LiHe₃⁸⁺ as an irregular cluster: a lower bound from the local energy, built term by term

An electron moves around these fixed nuclei, with positions (x, y, z) in bohr:
  1: charge 3 at (−0.23, −0.11, −0.04)
  2: charge 2 at (0.15, 0.16, 0.34)
  3: charge 2 at (0.46, −0.15, −0.06)
  4: charge 2 at (0.14, 0.38, −0.16)
E is the ground-state energy. In atomic units, without the constant repulsion between the nuclei, H = −∇²/2 + V, where V is the sum over the nuclei of −(charge)/(distance from the nucleus). Write Δ for ∇².
A variational calculation with many Gaussians gives E ≈ −15.34 (computed). The task is to prove a lower bound without a basis set.

Terms that are alike share a coefficient, and are written as sums:
  Σ is over all the nuclei
  Σ_A is over nucleus 1
  Σ_B is over nucleus 2
  Σ_C is over nucleus 3
  Σ_D is over nucleus 4
  Σ_K is over the pair (2, 4), 0.55 apart
  Σ_L is over the pair (1, 2), 0.60 apart
  Σ_M is over the pair (2, 3), 0.59 apart
  Σ_T is over the triple (1, 2, 4)
Inside a sum, a, b and d are the electron's distances from the first, second and third nucleus. So |∇a| = 1 and Δa = 2/a, and c = ∇a·∇b is the cosine of the angle between the directions to the two nuclei. Also r² = x² + y² + z².

The local energy of φ = exp(−S) is
  W = Hφ/φ = V + ΔS/2 − |∇S|²/2.
For any state ψ, integration by parts gives ⟨ψ|H − W|ψ⟩ = ∫|∇ψ − ψ∇φ/φ|²/2 ≥ 0, so E ≥ inf W (Barta's inequality). Here S must be finite inside the region. It may have cusps, but no kink across a surface, which would add a delta function to W. W is concave in the coefficients of S, so optimizing them is a convex problem with one constraint for each configuration, and only a few constraints are active. Adding a multiple of f to S changes W at the rate Δf/2 − ∇S·∇f. It can raise the best bound by at most its coefficient times the sum of these rates, weighted by the active constraints' Lagrange multipliers. Limits are for ε → 0⁺. Where W diverges, the constraint is that its leading coefficient is not negative, and the rates are those of that coefficient. The rates use the printed coefficients. Multipliers and optimized values are only computed. The multipliers add up to 1, apart from those where W diverges, and negligible ones are left out. “Proved” means that W ≥ the bound was verified for all configurations by interval arithmetic on boxes, with 1/r as a coordinate far away, and with each pole bounded through its coefficient. Proved bounds are rounded down, and the gaps and their percentages come from the bounds and E as printed.

Start with S = α Σ_A(a) + β Σ_B(a) + γ Σ_C(a) + δ Σ_D(a), a product of orbitals on all the nuclei. W's poles at the nuclei must not be negative, so α ≥ 3, β ≥ 2, γ ≥ 2 and δ ≥ 2. But far away all the ∇a are parallel, so |∇S|² tends to at least 81, and the best bound is only −81/2. S needs each cusp only near its own nucleus.

Each new term comes from a scan of simple ones, with additive constants sized from the variational calculation. Every candidate in turn is added, with all the coefficients roughly optimized, and one is picked by how close its bound comes to the computed E, with a penalty for a long formula. The other candidates shown are sampled afterwards, favouring those that gain, but leaving out any that beat it or nearly tie. Pairs of the candidates shown are tried too, though some may be skipped. A pair is kept only if it looks clearly better than those tried that include the term picked and have no tiny coefficient. The search also tries dropping a term that it added earlier, or changing any additive constant in it. These tries are reported only when they are adopted.

Round 1. About 480 candidates are tried for a term ηf, including these:
  f = ln(2 Σ_A(exp(−2.5a)) + Σ_B(exp(−2.5a)) + Σ_C(exp(−2.5a)) + Σ_D(exp(−2.5a))).
  f = ln(2 Σ_A(exp(−6a)) + Σ_B(exp(−6a)) + Σ_C(exp(−6a)) + Σ_D(exp(−6a))).
  f = (x³ − 3xy²)/(0.2 + r²)³, Δf = −54x³/(0.2 + r²)⁴ + 162xy²/(0.2 + r²)⁴ + 48r²x³/(0.2 + r²)⁵ − 144r²xy²/(0.2 + r²)⁵.
  f = Σ_B(ln(0.5 + a²)), Δf = Σ_B(6/(0.5 + a²) − 4a²/(0.5 + a²)²).
  f = Σ_M(1/(a + b)), Δf = Σ_M(−2/(a(a + b)²) − 2/(b(a + b)²) + 4(1 + c)/(a + b)³).
  f = ln(Σ(exp(−2.5a))), for which, with m for the sum, ∇m = Σ((−2.5 exp(−2.5a))∇a), Δm = Σ((6.25 − 5/a) exp(−2.5a)) and Δf = Δm/m − |∇m|²/m².
With all the coefficients optimized again:
  f | best η | bound
  ln(2 Σ_A(exp(−2.5a)) + Σ_B(exp(−2.5a)) + Σ_C(exp(−2.5a)) + Σ_D(exp(−2.5a))) | −1.4 | −15.8
  ln(2 Σ_A(exp(−6a)) + Σ_B(exp(−6a)) + Σ_C(exp(−6a)) + Σ_D(exp(−6a))) | −0.34 | −17.1
  (x³ − 3xy²)/(0.2 + r²)³ | no gain (meaning under about 1% of what is left to gain)
  Σ_B(ln(0.5 + a²)) | no gain
  Σ_M(1/(a + b)) | −0.18 | −33.8
  ln(Σ(exp(−2.5a))) | −1.6 | −16.3
Keep ln(2 Σ_A(exp(−2.5a)) + Σ_B(exp(−2.5a)) + Σ_C(exp(−2.5a)) + Σ_D(exp(−2.5a))), so that S = α Σ_A(a) + β Σ_B(a) + γ Σ_C(a) + δ Σ_D(a) + η ln(2 Σ_A(exp(−2.5a)) + Σ_B(exp(−2.5a)) + Σ_C(exp(−2.5a)) + Σ_D(exp(−2.5a))).
With η = −1.45, δ = 0.28, γ = 0.22, β = 0.31 and α = 0.36, E ≥ −15.84 is proved, which leaves a gap of 0.50 to the computed E.
At the optimum, the active constraints are:
  (1) (0.38, 0.25, 0.11), 0.34 from nucleus 2: multiplier 0.32
  (2) (−0.36, −0.19, −0.07), 0.16 from nucleus 1: multiplier 0.22
  (3) (0.14, 0.04, −0.29), 0.36 from nucleus 4: multiplier 0.15
  (4) (−0.09, 0.34, 0.16), 0.35 from nucleus 2: multiplier 0.14
  (5) (0.16, −0.17, 0.27), 0.34 from nucleus 2: multiplier 0.14
  (6) (0.17, 0.09, 0.01), 0.34 from nuclei 2 and 4: multiplier 0.03

Round 2. About 440 candidates are tried for a term ζf, including these:
  f = Σ_C(√(0.05 + a²)), Δf = Σ_C(3/√(0.05 + a²) − a²/((0.05 + a²)√(0.05 + a²))).
  f = Σ_L(b/(1 + a)), Δf = Σ_L(2/(b(1 + a)) − 2b/(a(1 + a)²) − 2c/(1 + a)² + 2b/(1 + a)³).
  f = Σ_C(√(0.2 + a²)), Δf = Σ_C(3/√(0.2 + a²) − a²/((0.2 + a²)√(0.2 + a²))).
  f = ln(Σ(1/(1 + a²))), for which, with m for the sum, ∇m = Σ((−2a/(1 + a²)²)∇a), Δm = Σ(8a²/(1 + a²)³ − 6/(1 + a²)²) and Δf = Δm/m − |∇m|²/m².
With all the coefficients optimized again:
  f | rates at (1), (2), (3), (4), (5), (6) | weighted sum | best ζ | bound
  Σ_C(√(0.05 + a²)) | 1.25, −2.65, 1.53, −1.55, 1.25, 3.07 | 0.097 | 0.26 | −15.80
  Σ_L(b/(1 + a)) | 0.78, −3.7, −0.84, 0.84, 0.95, 1.8 | −0.39 | −0.21 | −15.75
  Σ_C(√(0.2 + a²)) | 1.2, −2.3, 1.4, −1.3, 1.2, 2.6 | 0.15 | 0.16 | −15.80
  ln(Σ(1/(1 + a²))) | −0.72, 1.3, −0.72, −0.38, −0.49, −2.1 | −0.24 | −0.81 | −15.68
Keep ln(Σ(1/(1 + a²))), so that S = α Σ_A(a) + β Σ_B(a) + γ Σ_C(a) + δ Σ_D(a) + η ln(2 Σ_A(exp(−2.5a)) + Σ_B(exp(−2.5a)) + Σ_C(exp(−2.5a)) + Σ_D(exp(−2.5a))) + ζ ln(Σ(1/(1 + a²))).
With ζ = −0.8, η = −1.48, δ = 0.1, γ = 0.08, β = 0.15 and α = 0.22, E ≥ −15.7 is proved, which leaves a gap of 0.36.
At the optimum, the active constraints are:
  (1) (0.2, 0.12, 0.04), 0.31 from nucleus 2: multiplier 0.41
  (2) (0.09, 0.01, −0.59), 0.57 from nucleus 4: multiplier 0.28
  (3) (−0.35, −0.18, −0.07), 0.14 from nucleus 1: multiplier 0.2
  (4) (0.18, 0.19, 0.5), 0.17 from nucleus 2: multiplier 0.11

Round 3. About 430 candidates are tried for a term κf, including these:
  f = ln(Σ(exp(−3a))), for which, with m for the sum, ∇m = Σ((−3 exp(−3a))∇a), Δm = Σ((9 − 6/a) exp(−3a)) and Δf = Δm/m − |∇m|²/m².
  f = ln(Σ_A(exp(−2.5a)) + 0.7 Σ_B(exp(−2.5a)) + Σ_C(exp(−2.5a)) + Σ_D(exp(−2.5a))).
  f = Σ_L(1/(a² + b²)), Δf = Σ_L(−12/(a² + b²)² + 8a²/(a² + b²)³ + 8b²/(a² + b²)³ + 16abc/(a² + b²)³).
  f = Σ_T(1/(a + b + d)).
  f = x/(0.2 + r²), Δf = 8r²x/(0.2 + r²)³ − 10x/(0.2 + r²)².
With all the coefficients optimized again:
  f | rates at (1), (2), (3), (4) | weighted sum | best κ | bound
  ln(Σ(exp(−3a))) | −3.7, 7.0, −1.8, 0.039 | 0.087 | 0.070 | −15.67
  ln(Σ_A(exp(−2.5a)) + 0.7 Σ_B(exp(−2.5a)) + Σ_C(exp(−2.5a)) + Σ_D(exp(−2.5a))) | −3.5, 5.6, −0.98, 1.6 | 0.11 | 0.19 | −15.66
  Σ_L(1/(a² + b²)) | −9.6, 7.8, 23, 21 | 5.2 | 0.0028 | −15.67
  Σ_T(1/(a + b + d)) | −4.4, 2.1, 3.2, 3.3 | −0.21 | no gain
  x/(0.2 + r²) | −15, 0.26, 9.6, −0.017 | −4.2 | −0.028 | −15.59
Keep x/(0.2 + r²), so that S = α Σ_A(a) + β Σ_B(a) + γ Σ_C(a) + δ Σ_D(a) + η ln(2 Σ_A(exp(−2.5a)) + Σ_B(exp(−2.5a)) + Σ_C(exp(−2.5a)) + Σ_D(exp(−2.5a))) + ζ ln(Σ(1/(1 + a²))) + κx/(0.2 + r²).
With κ = −0.028, ζ = −1, η = −1.49, δ = 0.07, γ = −0.08, β = 0.099 and α = 0.192, E ≥ −15.6 is proved, which leaves a gap of 0.26.
At the optimum, the active constraints with the largest multipliers, apart from those where W diverges, are:
  (1) (0.14, −0.03, −0.55), 0.57 from nucleus 4: multiplier 0.31
  (2) (−0.04, 0.24, 0.11), 0.31 from nucleus 2: multiplier 0.24
  (3) (0.3, 0.16, 0.08), 0.30 from nucleus 2: multiplier 0.22
  (4) (−0.32, −0.17, −0.06), 0.11 from nucleus 1: multiplier 0.12

Round 4. About 430 candidates are tried for a term νf, including these:
  f = ln(2 Σ_A(exp(−6a)) + Σ_B(exp(−6a)) + Σ_C(exp(−6a)) + Σ_D(exp(−6a))).
  f = ln(5 Σ_A(exp(−4a)) + Σ_B(exp(−4a)) + Σ_C(exp(−4a)) + Σ_D(exp(−4a))).
  f = Σ_B(ln(0.2 + a²)), Δf = Σ_B(6/(0.2 + a²) − 4a²/(0.2 + a²)²).
  f = Σ_K((a − b)³), Δf = Σ_K(−6a²/b + 30a + 6b²/a − 30b − 12ac + 12bc).
  f = Σ_K(1/(0.5 + ab)), Δf = Σ_K(−2a/(b(0.5 + ab)²) − 2b/(a(0.5 + ab)²) − 2c/(0.5 + ab)² + 2a²/(0.5 + ab)³ + 2b²/(0.5 + ab)³ + 4abc/(0.5 + ab)³).
  f = Σ_T(abd/(a + b + d)³).
  f = Σ_K(ab/(0.1 + a + b)), Δf = Σ_K(2a/(b(0.1 + a + b)) + 2b/(a(0.1 + a + b)) + 2c/(0.1 + a + b) − 2a(2 + c)/(0.1 + a + b)² − 2b(2 + c)/(0.1 + a + b)² + 4ab(1 + c)/(0.1 + a + b)³).
With all the coefficients optimized again:
  f | best ν | bound
  ln(2 Σ_A(exp(−6a)) + Σ_B(exp(−6a)) + Σ_C(exp(−6a)) + Σ_D(exp(−6a))) | 0.029 | −15.543
  ln(5 Σ_A(exp(−4a)) + Σ_B(exp(−4a)) + Σ_C(exp(−4a)) + Σ_D(exp(−4a))) | 0.071 | −15.565
  Σ_B(ln(0.2 + a²)) | 0.0090 | −15.587
  Σ_K((a − b)³) | no gain
  Σ_K(1/(0.5 + ab)) | 0.019 | −15.584
  Σ_T(abd/(a + b + d)³) | −0.16 | −15.582
  Σ_K(ab/(0.1 + a + b)) | −0.035 | −15.584
Keep ln(2 Σ_A(exp(−6a)) + Σ_B(exp(−6a)) + Σ_C(exp(−6a)) + Σ_D(exp(−6a))), so that S = α Σ_A(a) + β Σ_B(a) + γ Σ_C(a) + δ Σ_D(a) + η ln(2 Σ_A(exp(−2.5a)) + Σ_B(exp(−2.5a)) + Σ_C(exp(−2.5a)) + Σ_D(exp(−2.5a))) + ζ ln(Σ(1/(1 + a²))) + κx/(0.2 + r²) + ν ln(2 Σ_A(exp(−6a)) + Σ_B(exp(−6a)) + Σ_C(exp(−6a)) + Σ_D(exp(−6a))).
With ν = 0.03, κ = −0.03, ζ = −1.06, η = −1.66, δ = 0.015, γ = −0.15, β = 0.058 and α = 0.04, E ≥ −15.55 is proved, which leaves a gap of 0.21.
At the optimum, the active constraints are:
  (1) (0.08, −0.07, −0.54), 0.59 from nuclei 1 and 4: multiplier 0.32
  (2) (0.157, −0.016, 0.376), 0.18 from nucleus 2: multiplier 0.27
  (3) (0.15, 0.2, −0.3), 0.23 from nucleus 4: multiplier 0.2
  (4) (−0.03, 0.19, 0.06), 0.33 from nucleus 2: multiplier 0.15
  (5) (−0.3, −0.17, −0.07), 0.097 from nucleus 1: multiplier 0.06
  (6) (0.46 + ε, −0.15, −0.06), on nucleus 3: εW → γ − 1.4η − 5.54ν − 2 (to three digits), multiplier 0.17

Round 5. About 420 candidates are tried for a term τf, including these:
  f = ln(Σ_A(exp(−2.5a)) + 2 Σ_B(exp(−2.5a)) + Σ_C(exp(−2.5a)) + Σ_D(exp(−2.5a))).
  f = Σ_C(1/(0.5 + a²)), Δf = Σ_C(8a²/(0.5 + a²)³ − 6/(0.5 + a²)²).
  f = z²/(0.2 + r²), Δf = 2/(0.2 + r²) − 14z²/(0.2 + r²)² + 8r²z²/(0.2 + r²)³.
  f = Σ_C(1/(0.2 + a²)), Δf = Σ_C(8a²/(0.2 + a²)³ − 6/(0.2 + a²)²).
With all the coefficients optimized again:
  f | rates at (1), (2), (3), (4), (5), (6) | weighted sum | best τ | bound
  ln(Σ_A(exp(−2.5a)) + 2 Σ_B(exp(−2.5a)) + Σ_C(exp(−2.5a)) + Σ_D(exp(−2.5a))) | 5.4, −3.8, −0.34, −3.4, −4.5, −1.4 | −0.38 | −0.16 | −15.493
  Σ_C(1/(0.5 + a²)) | 2.8, −0.076, −0.70, 0.47, 3.8, 0 | 1.0 | 0.056 | −15.510
  z²/(0.2 + r²) | −6.7, −5.8, −4.4, 3.6, 2.4, 0 | −3.9 | −0.013 | −15.512
  Σ_C(1/(0.2 + a²)) | 9.0, 3.4, 2.1, 3.9, 8.7, 0 | 5.3 | 0.0069 | −15.524
Keep ln(Σ_A(exp(−2.5a)) + 2 Σ_B(exp(−2.5a)) + Σ_C(exp(−2.5a)) + Σ_D(exp(−2.5a))), so that S = α Σ_A(a) + β Σ_B(a) + γ Σ_C(a) + δ Σ_D(a) + η ln(2 Σ_A(exp(−2.5a)) + Σ_B(exp(−2.5a)) + Σ_C(exp(−2.5a)) + Σ_D(exp(−2.5a))) + ζ ln(Σ(1/(1 + a²))) + κx/(0.2 + r²) + ν ln(2 Σ_A(exp(−6a)) + Σ_B(exp(−6a)) + Σ_C(exp(−6a)) + Σ_D(exp(−6a))) + τ ln(Σ_A(exp(−2.5a)) + 2 Σ_B(exp(−2.5a)) + Σ_C(exp(−2.5a)) + Σ_D(exp(−2.5a))).
With τ = −0.16, ν = 0.037, κ = −0.032, ζ = −1, η = −1.525, δ = 0.013, γ = −0.136, β = −0.022 and α = 0.15, E ≥ −15.498 is proved, which leaves a gap of 0.16.

In all, S = 0.15 Σ_A(a) − 0.022 Σ_B(a) − 0.136 Σ_C(a) + 0.013 Σ_D(a) − 1.525 ln(2 Σ_A(exp(−2.5a)) + Σ_B(exp(−2.5a)) + Σ_C(exp(−2.5a)) + Σ_D(exp(−2.5a))) − ln(Σ(1/(1 + a²))) − 0.032x/(0.2 + r²) + 0.037 ln(2 Σ_A(exp(−6a)) + Σ_B(exp(−6a)) + Σ_C(exp(−6a)) + Σ_D(exp(−6a))) − 0.16 ln(Σ_A(exp(−2.5a)) + 2 Σ_B(exp(−2.5a)) + Σ_C(exp(−2.5a)) + Σ_D(exp(−2.5a)))
gives E ≥ −15.498. The gap is 1.0% of the binding energy, −E.